Extinction rate of a population with double branching, hopping and coalescence

Each site of an infinite chain is empty (0) or holds a particle (1). Strings of adjacent sites change as follows:
1 → 0 at rate 1
010 → 111 at rate 0.25
10 → 01 and 01 → 10 at rate 1 each
11 → 10 and 11 → 01 at rate 0.5 each
Bound the gap α above the empty state: the supremum of the rates at which the mean particle number decays exponentially from every finite start.

Bounds are rounded outwards (lower ones down, upper ones up). Percentages come from the printed bounds.

Let [w] count the occurrences of a pattern w, with * for any site, and let a prime denote the expected rate of change. Empty sites can be eliminated, as in [10] = [1] − [11]. Then
[1]′ = −0.5[1] − 2[11] + 0.5[111]
[11]′ = 0.5[1] − 6[11] + 2.5[1*1] − [111] − 0.25[1*11] − 0.25[11*1] + 0.5[1111]
[1*1]′ = 0.25[1] + 1.5[11] − 6[1*1] − 0.75[111] + 2.5[1**1] − 0.75[1*11] − 0.75[11*1] − 0.25[1**11] + 0.25[1*111] − 0.25[11**1] + 0.25[111*1]
[111]′ = 0.25[1] − 0.5[11] + 0.5[1*1] − 7.25[111] + [1*11] + [11*1] − [1111] − 0.5[11*11] + 0.5[11111]

Lower bounds. These equations need not close. It is enough to find a combination F, at least a multiple of the particle number, with F′ ≤ −γF in every finite configuration; then α ≥ γ.
- F = [1] has F′ = −0.5[1] − 2[11] + 0.5[111]. On the configurations 1, 11, 101, 111, 1001, 1011, 1101, 1111, −F′/F is 0.50, 1.50, 0.50, 1.67, 0.50, 1.17, 1.17, 1.75. In general −F′ − 0.5F = 1.5[11] + 0.5[011] ≥ 0, so α ≥ 0.5.
- F = 8[1] − 3[11] = 5[1] + 3[01] has F′ = −5.5[1] + 2[11] − 7.5[1*1] + 7[111] + 0.75[1*11] + 0.75[11*1] − 1.5[1111]. On the configurations 1, 11, 101, 111, 1001, 1011, 1101, 1111, −F′/F is 0.69, 0.69, 1.16, 0.72, 0.69, 1.01, 1.01, 0.74. In general −F′ − 0.68F = 0.06[1] + 0.04[11] + 6[101] + 0.5[111] + 0.75[0101] + 0.75[1010] ≥ 0, so α ≥ 0.68.
- F = 12[1] − 5[11] − 2[1*1] + 2[111] = 7[1] + 3[01] + 2[001] has F′ = −8.5[1] + 2[11] + 0.5[1*1] − 2[111] − 5[1**1] + 4.75[1*11] + 4.75[11*1] − 4.5[1111] + 0.5[1**11] − 0.5[1*111] + 0.5[11**1] − [11*11] − 0.5[111*1] + [11111]. On the configurations 1, 11, 101, 111, 1001, 1011, 1101, 1111, −F′/F is 0.71, 0.79, 0.75, 0.88, 0.92, 0.80, 0.80, 0.94. In general −F′ − 0.7F = 0.1[1] + 1.5[11] + 0.9[101] + 1.5[111] + 4[1001] + 0.25[1011] + 0.25[1101] + 0.5[01001] + 0.5[10010] ≥ 0, so α ≥ 0.7.

Upper bounds. Ending the process once its particles span more than 3 sites only speeds the decay. The shapes 1, 11, 101, 111 then have the generator G = [[−1.25,0,0,0.25], [3,−5,2,0], [2,2,−6.5,0], [0,3,2,−7]]. The vector f = (16, 18, 12, 13) has −Gf = (16.75, 18, 10, 13) ≤ 1.05f, so α ≤ 1.05. Widths 2, 4, 6, 9, 12 with f optimized give 1.26, 0.916, 0.808, 0.763, 0.7538 (the last in 4 s).

An F with F′ ≥ −γF likewise gives α ≤ γ. Linear programs over the patterns up to each length, verified in integers, give:
length | α ≥ | α ≤ | seconds
1 | 0.500 | 2.00 | 0.1
2 | 0.688 | 1.29 | 0.2
3 | 0.733 | 1.01 | 0.2
4 | 0.7460 | 0.882 | 0.2
5 | 0.7497 | 0.821 | 0.3
6 | 0.7508 | 0.791 | 0.7
8 | 0.7513 | 0.764 | 14

So 0.7513 ≤ α ≤ 0.7538, a width of 0.33% of the upper bound. Counts of single sites reach 66% of the upper bound.